Glauber dynamics of the Ising antiferromagnet on the rectangular lattice

Every site of the rectangular lattice (each site has 2 horizontal bonds and 2 vertical bonds) has a spin + or −. A configuration's weight has a factor 9/10 per horizontal bond with equal spins and 1/6 per vertical bond with equal spins. At rate 1 each site is redrawn given the rest. Bound the generator's least nonzero decay rate Δ, for all large periodic systems whose sides are multiples of 6 cells.

All bounds and ranges are rounded outwards (lower limits down, upper ones up).

Dobrushin's bound. A one-site difference between two coupled copies heals at rate 1. It spreads to a neighbour no faster than its influence, the total variation by which it changes that neighbour's law. So Δ ≥ 1 − Σ influence. Throughout, outside neighbours are treated as independent, even if shared or adjacent, which only adds cases. A site's law, as one neighbour (the partner) changes, with one row for each value of its odds:
other neighbours | odds +:− without the partner | P(+) if the partner is +, − | influence (decimals rounded up)
horizontal bond:
horizontal +, vertical ++ | 1:40 | 9/409, 1/37 | 76/15133
horizontal +, vertical +− | 9:10 | 81/181, 1/2 | 19/362
horizontal +, vertical −− | 162:5 | 729/754, 36/37 | 171/27898
horizontal −, vertical ++ | 5:162 | 1/37, 25/754 | 171/27898
horizontal −, vertical +− | 10:9 | 1/2, 100/181 | 19/362
horizontal −, vertical −− | 40:1 | 36/37, 400/409 | 76/15133
vertical bond:
horizontal ++, vertical + | 27:200 | 9/409, 81/181 | 0.4256
horizontal ++, vertical − | 243:50 | 81/181, 729/754 | 0.5194
horizontal +−, vertical + | 1:6 | 1/37, 1/2 | 35/74
horizontal +−, vertical − | 6:1 | 1/2, 36/37 | 35/74
horizontal −−, vertical + | 50:243 | 25/754, 100/181 | 0.5194
horizontal −−, vertical − | 200:27 | 100/181, 400/409 | 0.4256
With the largest influences rounded up, 1 − (2·19/362 + 2·0.5194) is about −0.14, so it fails.

Pairs. Minus the generator is a sum H of projectors hₓ = 1 − (conditional average over site x), which commute unless adjacent, so H² ≥ H + Σ{h,h′} over bonds. Also {h,h′} ≥ −c(h + h′), with c the two sites' maximal correlation given the rest. The largest distinct values:
bond | their odds without each other | joint weights | c²
horizontal | 9:10, 9:10 | [[81,100], [100,100]] | 1900²/(181·200·181·200) = 361/131044
vertical | 243:50, 243:50 | [[59049,72900], [72900,2500]] | 0.2697
So the largest c on each bond equals the largest influence, and this gains nothing on Dobrushin.

Clusters. A semidefinite program shares the products in H² among the bonds and the connected sets of k sites, so that each set's Σb{h,h′} + Σah is ≥ 0 for every boundary. Then Δ ≥ 1 − Σa, summed over the sets that contain a site.
k | shapes | boundary cases | Δ ≥ (each a constant) | Δ ≥ (each a depends on the neighbours) | unknowns in the latter | seconds
2 | 2 | 42 | fails (≈ −0.14) | fails (≈ −0.048) | 24 | 0.03
3 | 3 | 312 | fails (≈ −0.096) | fails (≈ −0.028) | 113 | 0.5
4 | 9 | 2428 | fails (≈ −0.057) | fails (≈ −0.012) | 359 | 27

Upper bound. Δ ≤ ⟨H²⟩/⟨H⟩ for any test function. Take Σεₓuₓ, with u = 1, −1 on +, − and ε alternating in sign. With dₓ = hₓuₓ, the ratio is 1 + 2Σ_bonds Re(ε*ε′)⟨dd′⟩/Σ_sites |ε|²⟨d²⟩. Each average lies between its extremes over all boundary conditions of a surrounding patch:
patch | ⟨d²⟩ | ⟨dd′⟩ horizontal | ⟨dd′⟩ vertical | Δ ≤
8 sites (0.01 s) | 0.155 to 0.582 | 0.0013 to 0.0182 | 0.078 to 0.238 | 0.728
10 sites (0.02 s) | 0.157 to 0.571 | 0.0014 to 0.0179 | 0.08 to 0.231 | 0.715
14 sites (0.04 s) | 0.2 to 0.455 | 0.0018 to 0.0133 | 0.081 to 0.226 | 0.637
20 sites (0.6 s) | 0.204 to 0.444 | 0.0023 to 0.0108 | 0.099 to 0.192 | 0.544
Per cell, the last is 1 + (−2·0.0023 − 2·0.099)/(0.444). So Δ ≤ 0.544, and none of these lower bounds is positive.